Periodic minorants for the fluxonium potential φ² − 4 cos φ + 0.4 cos 2φ

A Josephson junction shunted by an inductor, at zero flux, has H = 4n² + V in units of its charging energy, with V = φ² − 4 cos φ + 0.4 cos 2φ. Here n = −i d/dφ, and φ runs over the whole line. Bound the two lowest levels, E₀ and E₁.

Bounds, including those on π² and E₁ − E₀, are rounded outwards (lower ones down, upper ones up). Gaps come from the printed numbers.

Replacing the cosines by −4.4 leaves an oscillator of frequency 4, so E₀ ≥ −2.40 and E₁ ≥ 1.60. To do better, take a whole number M, put z = cos(φ/M), and keep the first J of the positive terms in φ² = M²[2(1 − z) + (1/3)(1 − z)² + (4/45)(1 − z)³ + …], for |φ| ≤ πM. Neumann cuts at ±πM only lower the levels, so in each parity the lesser of the inner level and the least V outside is a lower bound. With M = 2, V > 34.8 outside, as π² > 9.8, and J = 1 gives V ≥ 3.2z⁴ − 11.2z² − 8z + 12.4 inside. The inner problem's lowest even and odd states ψ have the sign of a factor G, so μₜ = ∫zᵗGψ dφ are moments of a positive measure (Handy and Bessis). Write (H − E)Gh(z) = GR, with primes for d/dz. Then ∫GRψ dφ = 0 is their recursion.
For E₀, with G = 1 and μ₀ = 1:
  R = (z² − 1)h″ + zh′ + (3.2z⁴ − 11.2z² − 8z + 12.4 − E)h
  3.2μₜ₊₄ − 11.2μₜ₊₂ − 8μₜ₊₁ + [0.2(5t² + 62) − E]μₜ − t(t − 1)μₜ₋₂ = 0
  μ₄ = (−62 + 5E + 40μ₁ + 56μ₂)/16
  μ₅ = (−67μ₁ + 5Eμ₁ + 40μ₂ + 56μ₃)/16
  μ₆ = (−414 + 35E + 280μ₁ + 228μ₂ + 10Eμ₂ + 80μ₃)/32
At E = −0.7,
  h = z⁴ − 0.4z³ + 0.8z² − 0.06z + 0.15
  h′ = 4z³ − 1.2z² + 1.6z − 0.06
  h″ = 12z² − 2.4z + 1.6
  R = 3.2z⁸ − 1.28z⁷ − 8.64z⁶ − 3.712z⁵ + 23.82z⁴ − 14.568z³ + 0.48z² + 0.354z + 0.365
R is positive for −1 < z < 1, with minimum 0.0056 at z ≈ 0.663. As h > 0 too, the local energy E + R/h exceeds E, and E₀ > −0.7 (Barta).
For E₁, with G = sin(φ/4) and μ₀ = 1:
  R = (z² − 1)h″ + (2z + 1)h′ + (3.2z⁴ − 11.2z² − 8z + 12.65 − E)h
  3.2μₜ₊₄ − 11.2μₜ₊₂ − 8μₜ₊₁ + [0.05(20t² + 20t + 253) − E]μₜ + tμₜ₋₁ − t(t − 1)μₜ₋₂ = 0
  μ₄ = (−253 + 20E + 160μ₁ + 224μ₂)/64
  μ₅ = (−20 − 293μ₁ + 20Eμ₁ + 160μ₂ + 224μ₃)/64
  μ₆ = (−1691 + 140E + 1040μ₁ + 822μ₂ + 40Eμ₂ + 320μ₃)/128
At E = 5.18,
  h = z⁶ + 3z⁵ + 5.3z⁴ + 6.8z³ + 6.5z² + 3.99z + 1.22
  h′ = 6z⁵ + 15z⁴ + 21.2z³ + 20.4z² + 13z + 3.99
  h″ = 30z⁴ + 60z³ + 63.6z² + 40.8z + 13
  R = 3.2z¹⁰ + 9.6z⁹ + 5.76z⁸ − 19.84z⁷ − 13.09z⁶ + 12.618z⁵ + 7.295z⁴ − 3.092z³ − 1.229z² + 0.2253z + 0.1034
R is positive for −1 < z < 1, with minimum 0.031 at z ≈ −0.280. Also h > 0, so E₁ > 5.18.

The table has the best bounds found for other M and J too, each with an exactly checked h. Diagonalization guides the choice of M, E and the highest moment, and the times leave out the lower orders run first. The gap is from E₀'s lower bound to its best upper bound, which is given below, relative to E₁ − E₀ ≈ 5.95.

M | J | highest moment in either parity | E₀ ≥ | E₁ ≥ | gap | seconds
2 | 1 | 16 | −0.624 | 5.19 | 0.0049 | 0.3
2 | 2 | 16 | −0.5978 | 5.330 | 5.1×10⁻⁴ | 0.3
3 | 1 | 20 | −0.608 | 5.283 | 0.0022 | 0.4
3 | 3 | 24 | −0.594798 | 5.35388 | 9.1×10⁻⁶ | 0.6
4 | 4 | 32 | −0.59474457 | 5.354472 | 1.3×10⁻⁷ | 2
5 | 8 | 40 | −0.59474483 | 5.354483090 | 1.7×10⁻⁷ | 3

For M = 3 and J = 3 the potential is 12.8z⁶ − 19.2z⁴ − 16.8z³ + 12.6z² − 14.4z + 21.4. Moments up to z⁸, z¹², z¹⁶, z²⁰ and z²⁴ give E₀ ≥ −1.57, −0.6023, −0.5960, −0.594801 and −0.594798.

From above, a Gaussian of variance v, and φ times it, have the energies
  1/v + v − 4 exp(−0.5v) + 0.4 exp(−2v)
  3/v + 3v − 4(1 − v) exp(−0.5v) + 0.4(1 − 4v) exp(−2v)

oscillator states of each parity | v | E₀ ≤ | E₁ ≤
1 | 0.7 | −0.5915 | 5.3626
4 | 0.7 | −0.5947382 | 5.354494
12 | 0.7 | −0.59474382 | 5.354483113
45 | 0.4 | −0.59474382 | 5.354483113

So the best bounds put the transition energy E₁ − E₀ in [5.949226910, 5.949227683].